Frustrating spins 1 on a tetrahedron with a dangling site on each vertex

All 8 sites have spin s = 1. H = Σ J Sᵢ·Sⱼ over 10 bonds:
J = 1 on 1–2, 1–4, 1–5, 2–3, 2–6, 3–4, 3–7, 4–8
J = x on 1–3, 2–4
As x rises from 0, bound the first point x* at which the ground state's total spin changes.

Bounds are rounded outwards (lower ones down, upper ones up), and the intercepts and slopes of the states' lines are rounded up.

Write H = A + xB. For x ≤ 0, Lieb–Mattis applies to the sublattices {1,3,6,8} and {2,4,5,7}, of spins 4×1 = 4 and 4×1 = 4, so S = 0. Let E be the lowest energy with S = 0, and F that of the other 8 sectors. Certified diagonalization (<0.1 s) gives, at x = 0:
S | multiplets | energy ≥ | slope ⟨B⟩ ≤
0 | 91 | −10.680 | 1.622
1 | 232 | −10.407 | 1.679
2 | 280 | −9.843 | 1.735
3 | 238 | −8.853 | 1.836
The 5 sectors left out have energy ≥ −7.310.

Split B into solvable pieces:
  S₁·S₃ ≥ −1×(1 + 1) = −2; likewise S₂·S₄
So B ≥ −2×2 = −4. By Weyl, F ≥ −10.407 − 4x while E's state at x = 0 gives E ≤ −10.679 + 1.622x, so x* ≥ 0.272/5.622 ≥ 0.0483.

E and F are concave, so they lie above their chords and below their states' lines ⟨A⟩ + x⟨B⟩. The spin holds while one of E's lines is under F's chords, and has changed once one of F's lines is under E's chords.
x = 2: E ≥ −12.067 with line −6.231 − 2.917x, and F ≥ −11.678 (S = 1) with line −5.661 − 3.007x.
  −10.679 + 1.622x minus F's chord is −0.272 at 0 and 4.243 at 2, so x* ≥ 2×0.272/4.515 ≥ 0.12.
x = 1: E ≥ −9.762 with line −8.908 − 0.853x, and F ≥ −9.061 (S = 1) with line −7.341 − 1.718x.
  [0, 1] is safe: at worst, where two of E's lines meet at 1.771/2.475, −9.518 < −9.444.
  [1, 2] is safe: at worst, where two of E's lines meet at 2.677/2.064, −10.014 < −9.839.

So S = 0 for every x up to 2, and x* is larger, if it exists. Classical spins start to cant near 1.00. Further diagonalization finds a ground state with S = 0 at x = 3, 5 and 10.